Seven quantum particles joined as a network of 11 bonds: bounds from springs

Seven distinguishable particles of mass 1 move in the three-dimensional continuum at zero total momentum. They are bonded along 12, 13, 24, 25, 26, 34, 35, 36, 46, 56, 67, and H = Σpᵢ²/2mᵢ + Σ_bonds v(r), with ħ = 1. Bound the ground-state energy E for v = ln r and v = r⁴.

Bounds are rounded outwards (lower ones down, upper ones up), and the constants in their formulas in the safe direction. Percentages come from the printed numbers.

If the kinetic energy is at least Σap², with each p conjugate to its bond, then E is at least the sum of the lowest levels e(a) of ap² + v. The naive split divides each particle's 1/2m equally among its bonds. Any springs kr²/2 on the bonds give a split that wastes nothing: if their ground state has ⟨r²⟩ = (3/2)D on a bond, then a = kD²/2 and p = Σₗ⟨rₗ·r⟩pₗ/⟨r²⟩ (optimized Hall–Post). In the tables D, a and e are rounded down in turn, and sums count each bond of a row. For k = 1 the normal modes' z = ω² solve (z − 3)(z − 4)(z⁴ − 15z³ + 74z² − 132z + 70) = 0, and are 0.928, 2.12, 3, 4, 5.66, 6.30, so Σω = ΣD ≈ 11.04.
bonds | naive a | D | a
12, 13 | 1/4 + 1/8 = 3/8 | 1.08566 | 0.58932
24, 25, 34, 35 | 1/8 + 1/6 = 7/24 | 0.97829 | 0.47852
26, 36 | 1/8 + 1/10 = 9/40 | 0.89302 | 0.39874
46, 56 | 1/6 + 1/10 = 4/15 | 0.94030 | 0.44208
67 | 1/10 + 1/2 = 3/5 | 1.28730 | 0.82857

For v = ln r, scaling gives e(a) ≥ 1.04433 + (ln a)/2. The best springs obey k ∝ 1/D, solved by iteration (0.06 s) and rounded.
bond | naive e | e at k = 1 | tuned k | D | a | e
12 (×2) | 0.5539 | 0.7799 | 0.76 | 1.22051 | 0.56606 | 0.7598
24 (×4) | 0.4282 | 0.6758 | 0.9 | 1.02699 | 0.47461 | 0.6716
26 (×2) | 0.2985 | 0.5846 | 1 | 0.92457 | 0.42741 | 0.6193
46 (×2) | 0.3834 | 0.6361 | 0.95 | 0.97448 | 0.45106 | 0.6462
67 | 0.7889 | 0.9503 | 0.54 | 1.71097 | 0.79040 | 0.9267
Summing over bonds gives E ≥ 4.9733 (naive), 7.6547 (k = 1) and 7.6637 (tuned k). Parabolas α + 0.519 kr²/2 that touch v lie above it, so envelope theory gives Σα + (3/2)Σω ≤ −1.0482 + 15.2655 × √0.519, and E ≤ 9.9494. A Gaussian with variances sD has ⟨H⟩ ≤ 3.8164/s + 5.5 ln s + 4.4299, so E ≤ 7.9200 at s = 0.694. Write it as exp(−ρ²/4s). Any function of this hyperradius ρ sees at most −0.84809∇² + 11 ln ρ − 11.155 in 18 dimensions, the operator that reproduces those terms, so E ≤ 7.8703.
Thus 7.6637 ≤ E ≤ 7.8703. Relative to ⟨T⟩ = 5.5, the three splits fall short by 53%, 3.9% and 3.8%, and the envelope misses by 38%. Tuning the springs closes 4% of the gap left at k = 1.

For v = r⁴, scaling gives e(a) ≥ 3.79967 a^(2/3). The best springs obey k ∝ D, solved by iteration (0.05 s) and rounded.
bond | naive e | e at k = 1 | tuned k | D | a | e
12 (×2) | 1.975 | 2.67083 | 0.89 | 1.16152 | 0.60036 | 2.70408
24 (×4) | 1.671 | 2.32458 | 0.83 | 1.07796 | 0.48222 | 2.33655
26 (×2) | 1.405 | 2.05844 | 0.77 | 0.99539 | 0.38145 | 1.99850
46 (×2) | 1.574 | 2.20502 | 0.8 | 1.04570 | 0.43739 | 2.18939
67 | 2.703 | 3.35195 | 1 | 1.29936 | 0.84416 | 3.39387
Summing over bonds gives E ≥ 19.295 (naive), 26.51885 (k = 1) and 26.52401 (tuned k). Parabolas α + 3.93 kr²/2 that touch v lie below it, so envelope theory gives Σα + (3/2)Σω ≥ −7.535 + 15.227 × √3.93, and E ≥ 22.651. A Gaussian with variances sD has ⟨H⟩ ≤ 3.8070/s + 198.05 s², so E ≤ 26.859 at s = 0.213. Functions of its hyperradius see at most −0.84600∇² + 0.55014 ρ⁴ in 18 dimensions, so E ≤ 26.770.
Thus 26.52401 ≤ E ≤ 26.770. Relative to the best upper bound, the three splits fall short by 28%, 0.94% and 0.92%, and the envelope misses by 15%. Tuning the springs closes 2% of the gap left at k = 1.